A three-state model of the quadrupole moment Θ_zz of cyanogen bromide, bounded by hand

Cyanogen bromide, BrCN, is linear, in the order Br–C–N along z. It has Br–C = 1.79 Å and C–N = 1.16 Å. Take the Coulomb Hamiltonian Ĥ of 8 electrons (40 more are frozen) in 8 orbitals: 4π⁴ 5π⁴ of Hartree–Fock (RHF) in cc-pVDZ, and the 4 virtual combinations closest to the STO-3G space. A is the quadrupole moment Θ_zz, ½Σq(3z² − r²) over all charges q, about the centre of nuclear charge (in ea₀²).

Keep only the RHF determinant Φ and the normalized parts 4π 5π → 6π² of ĤΦ and 5π → 6π of AΦ. In that order, rounding defines a finite model. With rows separated by semicolons, the energy above Φ's, in 0.01 Eh, is
H = [0, 21, 0; 21, 149, 13; 0, 13, 65],
and A = −4.065 + 0.1B, with
B = [0, 0, 109; 0, −103, 78; 109, 78, −44].
Enclose ⟨B⟩ in the lowest eigenvector ψ of H, whose eigenvalue is E₀. Bounds are rounded outwards.

The bounds on s² and 2sΔ, and the second proof's energy U, are rounded up before they are used. Widths and the percentage come from the printed numbers.

Without its first row and column, H has Gershgorin discs that start at 149 − 13 = 136 and 65 − 13 = 52. By interlacing, its second eigenvalue is at least β = 52. The discs of B give −231 ≤ B ≤ 143. A trial vector with mean energy U and variance σ² is within an angle of ψ whose sine s obeys s² ≤ σ²/(σ² + (β − U)²). If B has mean b and variance Δ² in it, splitting ψ along and across it gives b − 2sΔ − s²(b + 231) ≤ ⟨B⟩ ≤ b + 2sΔ + s²(143 − b).

Φ itself has U = b = 0, σ² = 21² = 441 and Δ² = 109² = 11881. So s² ≤ 441/(441 + 52²) ≈ 0.141, 2sΔ ≤ 81.9, and ⟨B⟩ lies in [−115, 103].

First-order perturbation theory gives (1, −21/149, 0/65), and 20 times that rounds to v = (20, −3, 0). Then v·v = 409, Hv = (−63, −27, −39) and Bv = (0, 309, 1946), so U = −1179/409 ≈ −2.88264, σ² = 6219/409 − U² ≈ 6.8958, b = −927/409 ≈ −2.267 and Δ² = 3882397/409 − b² ≈ 9487. So s² ≤ 6.8958/(6.8958 + 54.883²) ≈ 0.00229, 2sΔ ≤ 9.33, and ⟨B⟩ lies in [−13, 8].

Correcting each entry but the first by its residual over H_ii − U gives (20, −3 + 35.6/151.9, 39/67.9), and 5 times that rounds to v = (100, −14, 3). Then v·v = 10205, Hv = (−294, 53, 13) and Bv = (327, 1676, 9676), so U = −30103/10205 ≈ −2.9498285, σ² = 89414/10205 − U² ≈ 0.060295, b = 38264/10205 ≈ 3.750 and Δ² = 96540881/10205 − b² ≈ 9446. So s² ≤ 0.060295/(0.060295 + 54.95²) ≈ 2.00×10⁻⁵, 2sΔ ≤ 0.870, and ⟨B⟩ lies in [2.8, 4.7].

Correcting each entry but the first by its residual over H_ii − U gives (100, −14 − 11.7/151.9, 3 − 21.8/67.9), and 5 times that rounds to v = (500, −70, 13). Then v·v = 255069, Hv = (−1470, 239, −65) and Bv = (1417, 8224, 48468), so U = −752575/255069 ≈ −2.95047615, σ² = 2222246/255069 − U² ≈ 0.0070233, b = 762904/255069 ≈ 2.991 and Δ² = 2418789089/255069 − b² ≈ 9474. So s² ≤ 0.0070233/(0.0070233 + 54.95²) ≈ 2.33×10⁻⁶, 2sΔ ≤ 0.298, and ⟨B⟩ lies in [2.69, 3.29].

A second proof needs no gap. If H + λB − L is positive, its mean in ψ gives λ⟨B⟩ ≥ L − E₀ ≥ L − U, with U = −2.95047 from the last v. Each L is just under the lowest eigenvalue of H + λB, found numerically, at the best of 12 round λ of each sign. For λ = 0.001 and L = −2.94756 that matrix is [2.94756, 21, 0.109; 21, 151.84456, 13.078; 0.109, 13.078, 67.90356]. Eliminating from the last row up, exactly but shown rounded, leaves [2.947385, 20.979007; 20.979007, 149.325781], and finally 2.947385 − 20.979007²/149.325781 ≈ 1×10⁻⁵. All pivots are positive, so ⟨B⟩ ≥ (−2.94756 + 2.95047)/0.001 = 2.91.

For λ = −0.001 and L = −2.95384 that matrix is [2.95384, 21, −0.109; 21, 152.05684, 12.922; −0.109, 12.922, 67.99784]. Eliminating from the last row up, exactly but shown rounded, leaves [2.953665, 21.020714; 21.020714, 149.601202], and finally 2.953665 − 21.020714²/149.601202 ≈ 1×10⁻⁵. All pivots are positive, so ⟨B⟩ ≤ (−2.95384 + 2.95047)/(−0.001) = 3.37.

The second proof's interval is about as wide as the overlap of the first's intervals. Together they put ⟨B⟩ in [2.91, 3.29], and this model's ⟨A⟩ in [−3.774, −3.736] ea₀². Diagonalization (uncertified) gives E₀ = −2.95055, a second eigenvalue of 63.2 against β = 52, and ⟨B⟩ = 3.141, of whose size the width is 12%. With all ¹A₁ states of these orbitals, ⟨A⟩ would be −3.88; the bounds cover neither the truncation nor the rounding.